The spin of four strongly repelling electrons on an eight-dot piece of the triangular lattice

The dots, with one orbital each, lie on a triangular grid:

   1
 2   3   4   5
       6   7
         8

The 12 nearest-neighbour bonds are 1–2–3–4–5, 6–7–8, 1–3, 3–6, 4–6, 4–7, 5–7 and 6–8. The Hamiltonian is H = −t Σ hᵢⱼ + U Σ nᵢ↑nᵢ↓, where hᵢⱼ = Σσ (c†ᵢσ cⱼσ + h.c.) hops along a bond. Here t = −1, so energies are in units of |t|.

This finite Hubbard model holds four electrons, and E(S) is its lowest energy with total spin S. Which spin does the ground state have at large U, and from which U on can that be proved?

Each U that suffices for the proof is rounded up, as are bounds marked ≤, and any U up to which a trial state wins is rounded down. Ratios and percentages come from the printed numbers.

The one-electron levels are −1.8449, −1.6180, −1.3783, −1, 0, 0.6180, 1.8849 and 3.3382. The fully polarized state fills the lowest four, for an energy of −5.8412 at any U. Let T be the hopping, P project on states with no doubly occupied dot, and Q = 1 − P. At U = ∞ only PTP is left.

S | multiplets in P | in Q | lowest of T | lowest of PTP
0 | 140 | 196 | −6.9258 | −5.4047
1 | 210 | 168 | −6.6861 | −5.6882
2 | 70 | 0 | −5.8412 | −5.8412

The quintet wins at U = ∞, and since that state feels no repulsion, its energy E* ≈ −5.8412 is an upper bound at every U. For another spin, let γ be the height of PTP above E*, and κ the depth of T below E*, so that Q(H − E*)Q ≥ U − κ. With B = QTP, the Schur complement shows that this spin lies above E* once U > κ + ‖B(PTP − E*)⁻¹B†‖, and more crudely once U > κ + ‖B‖²/γ. For S = 1 the crude value is about 0.8449 + 15.94/0.1530. Keeping all of QHQ gives the exact U at which the spin passes E*. Each value is rounded up and verified (0.1 s in all), and covers every larger U.

S | κ | γ | ‖B‖² | U that suffices: crude | with the resolvent | with all of QHQ
0 | 1.0846 | 0.4365 | 22.69 | 53.1 | 5.91 | 2.29
1 | 0.8449 | 0.1530 | 15.94 | 106 | 6.17 | 2.62

So the ground state is a quintet for every U ≥ 2.62. The crude test asks for 40 times that, and the resolvent for 2.4 times. Trial states show where full polarization fails. Moving the top electron to the lowest orbital with its spin reversed gains 0.8449, and costs U times the double occupancy Σ⟨nᵢ↑⟩⟨nᵢ↓⟩ = 2×0.068×0.052 + 0.510×0.420 + 2×0.505×0.137 + 2×0.389×0.002 + 0.567×0.199 ≈ 0.474. A Gutzwiller factor g on the doubly occupied amplitudes trades one for the other.

g | ⟨T⟩ − E* ≤ | double occupancy ≤ | beats E* for U <
1 | −0.8448 | 0.47365 | 1.78
0.7 | −0.6826 | 0.30601 | 2.23
0.5 | −0.3147 | 0.18366 | 1.71
0.3 | 0.3327 | 0.07493 | never

The best state with one reversed spin beats E* up to U = 2.61. The threshold for full polarization therefore lies between 2.61 and 2.62. The table's best Gutzwiller state gets to 85% of the latter. Uncertified values of E(S) − E*, for the spins that depend on U, are:

U | S = 0 | S = 1
0.5 | −0.739 | −0.624
1 | −0.462 | −0.434
2 | −0.079 | −0.137
5 | 0.233 | 0.091
10 | 0.326 | 0.118

Other electron numbers N < 8 go the same way. Near ties at U = ∞ are left undecided.

N | E* | other S | κ | γ | ‖B‖² | U with the resolvent | with all of QHQ
2 | −3.4629 (S = 1) | 0 | 0.2269 | 0.3552 | 14.11 | 4.97 | 1.28
3 | −4.8412 (S = 3/2) | 1/2 | 0.4666 | 0.3621 | 15.36 | 5.65 | 2.13
5 | −5.858 (S = 1/2 or 3/2, within 0.01) | – | – | – | – | – | –
6 | −5.2232 (S = 3) | 0 | 4.4592 | 0.1949 | 26.13 | 44.7 | 38.5
6 | the same | 1 | 4.0809 | 0.0713 | 23.65 | 49.7 | 43.4
6 | the same | 2 | 2.4629 | 0.0391 | 15.76 | 48.9 | 44.2
7 | −3.338 (S = 3/2, 5/2 or 7/2, within 0.01) | – | – | – | – | – | –